Width of the third band of the optical lattice 3 cos 2x

An atom on the infinite line has H = −d²/dx² + V with V = 3 cos 2x, of period π, in recoil units. Bound the width of band 3, counting the lowest as 1.

Bounds are rounded outwards (lower ones down, upper ones up). Percentages, and bounds on the width for this V, come from the printed numbers.

V is even, so by Floquet theory gap n lies between the levels aₙ and bₙ that grow out of cos nx and sin nx. Band 3 runs from max(a₂, b₂) to min(a₃, b₃), and bounding all four as below shows that these are a₂ and b₃. Adding the amplitudes gives V ≥ v = −3.

a₂ is the second level among 1, cos 2x, cos 4x, …, where
V × 1 = 3 cos 2x
V cos 2x = 1.5 + 1.5 cos 4x
V cos 4x = 1.5 cos 2x + 1.5 cos 6x
Twice the mean of f(H − E)g, for f and g up to cos 4x, is the matrix

  [−2E, 3, 0]
  [3, 4 − E, 1.5]
  [0, 1.5, 16 − E]

At E = 4.748 its pivots in Gaussian elimination (exact in sign) are −9.50, 0.200 and −0.0111. As two are negative, min–max gives a₂ < 4.748. On the omitted waves H − E ≥ q² + v − E, where q ≥ 6 is the wave number. So the Schur complement is at least the matrix minus Σ uuᵀ/(q² + v − E), with u each wave's column of couplings. For the lower bound take E = 4.746:

omitted | u | denominator
cos 6x | (0, 0, 1.5) | 36 − 3 − 4.746 = 28.254

The entries that change are
(3, 3): 11.254 − 2.25/28.254 ≈ 11.174365

The pivots become −9.49, 0.202 and 0.0449. As only one is negative, a₂ ≥ 4.746.

b₃ is the second level among sin x, sin 3x, sin 5x, …, where
V sin x = −1.5 sin x + 1.5 sin 3x
V sin 3x = 1.5 sin x + 1.5 sin 5x
V sin 5x = 1.5 sin 3x + 1.5 sin 7x
Up to sin 5x the matrix is

  [−0.5 − E, 1.5, 0]
  [1.5, 9 − E, 1.5]
  [0, 1.5, 25 − E]

At E = 9.094 its pivots are −9.59, 0.141 and −0.106. As two are negative, b₃ < 9.094. For the lower bound take E = 9.092:

omitted | u | denominator
sin 7x | (0, 0, 1.5) | 49 − 3 − 9.092 = 36.908

The entries that change are
(3, 3): 15.908 − 2.25/36.908 ≈ 15.84704

The pivots become −9.59, 0.143 and 0.0654. As only one is negative, b₃ ≥ 9.092.

So 4.344 ≤ b₃ − a₂ ≤ 4.348. With other numbers of waves in each sector:

waves | a₂ | b₃ | uncertainty/width | time
2 | [4.68, 4.92] | [9.06, 9.24] | 9.7% | 2 ms
3 | [4.7466, 4.7479] | [9.09256, 9.09310] | 0.042% | 2 ms
4 | [4.7467793, 4.7467808] | [9.09260840, 9.09260881] | 4.4×10⁻⁵% | 2 ms

The width therefore lies in [4.34582760, 4.34582951], about 87% of the free value 9 − 4. Against b₃ ≈ 9.0926084 (from a more precise calculation), the upper bound from three waves, 9.0930957, is 0.0004873 too high and the lower one, 9.0925690, is 0.0000394 too low. Aronszajn's projection of V − v on the same waves leaves it 0.0000187 too low.

A band's Wannier function is centred on x = 0 if its two edges have the same parity, and on π/2 otherwise (Kohn, Zak). Certified with up to 24 waves, and rounded outwards:

band | bottom | top | centre
1 | a₀ ≥ −0.93682 | b₁ ≤ −0.73326 | π/2
2 | a₁ ≥ 2.16593 | b₂ ≤ 3.81430 | π/2
3 | a₂ ≥ 4.74677 | b₃ ≤ 9.09261 | π/2
4 | a₃ ≥ 9.19330 | b₄ ≤ 16.07319 | π/2
5 | a₄ ≥ 16.07751 | b₅ ≤ 25.04690 | π/2

Changing one amplitude:

amplitude of cos 2x | width of band 3
0.75 | [4.95, 4.96]
1.5 | [4.80, 4.81]
3 | [4.34, 4.35]
6 | [3.17, 3.18]